Vibrational levels v = 0 to 7 of ²⁶Mg¹⁴N⁺

The ³Σ⁻ state of ²⁶Mg¹⁴N⁺, not rotating and with electron spin ignored, is modelled in cm⁻¹ on the whole line by

H = −6.688 d²/dx² + V, V = 9250y² + 500y³ − 300y⁴ − 500y⁵, y = 1 − e⁻ˣ < 1.

Here x = 1.9(r − 2.035) for a bond length r in Å, and the reduced mass 9.0992 u gives the kinetic coefficient K = 6.688. V was fitted to B3LYP/def2-TZVPP energies from 1.77 to 2.58 Å (rms error 2 cm⁻¹ about its unrounded minimum) and made to keep a single well outside that range; the rounded numbers define H.

Enclose the eigenvalues E₀ < … < E₇. Could a single Morse curve have these 8 levels? All claims are about this model, not about experiment.

Bounds, including derived ones and any figure marked "at least", are rounded outwards (lower ones down, upper ones up). Unless stated otherwise, widths and differences come from the printed numbers.

A lower bound on E₇ from a trial function needs one on E₈ first. The Morse curve M = 8930(y + 0.001)² − 1 lies under V, since V − M ≈ 0.9911 − 17.86y + 320y² + 500y³ − 300y⁴ − 500y⁵ is never negative for y ≤ 1 (Sturm's theorem). Its levels, 489.258(v + ½) − 6.688(v + ½)² − 1, are lower bounds by the min–max principle: E₀ ≥ 241.9, E₁ ≥ 717.8, E₂ ≥ 1180.3, E₃ ≥ 1629.4, E₄ ≥ 2065.2, E₅ ≥ 2487.6, E₆ ≥ 2896.6, E₇ ≥ 3292.2 and E₈ ≥ 3674.4.

As trial functions take φ_v = exp(−(36.7 − v)x − 37.04e⁻ˣ) L_v^(73.4 − 2v)(74.08e⁻ˣ), with L a Laguerre polynomial. They are the eigenfunctions of a Morse curve close to 9175.7(y + 0.00432)², and their mean energies ε and variances σ² are rational. Kato's inequalities, ε − σ²/(β − ε) ≤ E_v ≤ ε + σ²/(ε − α) for E_(v−1) ≤ α < ε < β ≤ E_(v+1), pass each level's best bound so far to its neighbour. Going down, the first step is 3356.908 − 153.9/(3674.4 − 3356.908) for E₇. Going up from E₀ ≤ 247.08, the first step is 731.375 + 103.2/484.295 for E₁.

v | ε | σ² | lower | upper
0 | 247.076 | 52.22 | 246.96 | 247.08
1 | 731.375 | 103.2 | 731.15 | 731.59
2 | 1202.541 | 95.24 | 1202.33 | 1202.75
3 | 1660.435 | 75.81 | 1660.26 | 1660.61
4 | 2104.929 | 68.24 | 2104.77 | 2105.09
5 | 2535.908 | 80.22 | 2535.71 | 2536.10
6 | 2953.266 | 110.5 | 2952.99 | 2953.54
7 | 3356.908 | 153.9 | 3356.42 | 3357.29

Lehmann's method uses all functions at once: if (H − λ)(H − 3674.4) is negative on a j-dimensional space, at least j levels lie between λ and 3674.4, and as at most 8 lie below that, E_(8−j) > λ. Take exp(−(29.7 + k)x − 37.04e⁻ˣ) for k = 0, …, N − 1, which span φ₀ to φ₇ at N = 8. With Ritz values from above, the widths for some of the levels, in parts per million of the fundamental (484.4 cm⁻¹), are as follows. The first row is the table above, and the others are taken before rounding. Only the first row's time includes optimizing the exponents.

functions | E₀ | E₁ | E₃ | E₅ | E₆ | E₇ | time
one each | 250 | 910 | 720 | 810 | 1100 | 1800 | 600 ms
N = 8 | <0.001 | 0.049 | 12 | 100 | 220 | 770 | 8 ms
N = 12 | <0.001 | <0.001 | <0.001 | <0.001 | 0.065 | 33 | 10 ms
N = 16 | <0.001 | <0.001 | <0.001 | <0.001 | <0.001 | 0.035 | 20 ms

For v = 2 and 3, ε is provably below E_v (by up to 0.023), so the mean alone would have been a false upper bound. The best of these enclosures for ²⁶Mg¹⁴N⁺, rounded outwards, are:

v | E_v | E_v − 2E_(v−1) + E_(v−2)
0 | [246.97594, 246.97595] | –
1 | [731.36690, 731.36691] | –
2 | [1202.56408, 1202.56409] | [−13.19380, −13.19376]
3 | [1660.45399, 1660.45400] | [−13.30729, −13.30725]
4 | [2104.92765, 2104.92766] | [−13.41627, −13.41623]
5 | [2535.88114, 2535.88115] | [−13.52019, −13.52015]
6 | [2953.21618, 2953.21619] | [−13.61847, −13.61843]
7 | [3356.84059, 3356.84062] | [−13.71065, −13.71059]

A Morse spectrum has equal second differences, so these levels are not one. Extrapolating it from the lowest three gives 21E₂ − 35E₁ + 15E₀ for v = 7. That lies in [3360.64293, 3360.64364], and is too high by at least 3.8 cm⁻¹.

Gaps and ratios use the printed bounds unless stated. Intermediate decimals and uncertified values are each rounded from full precision.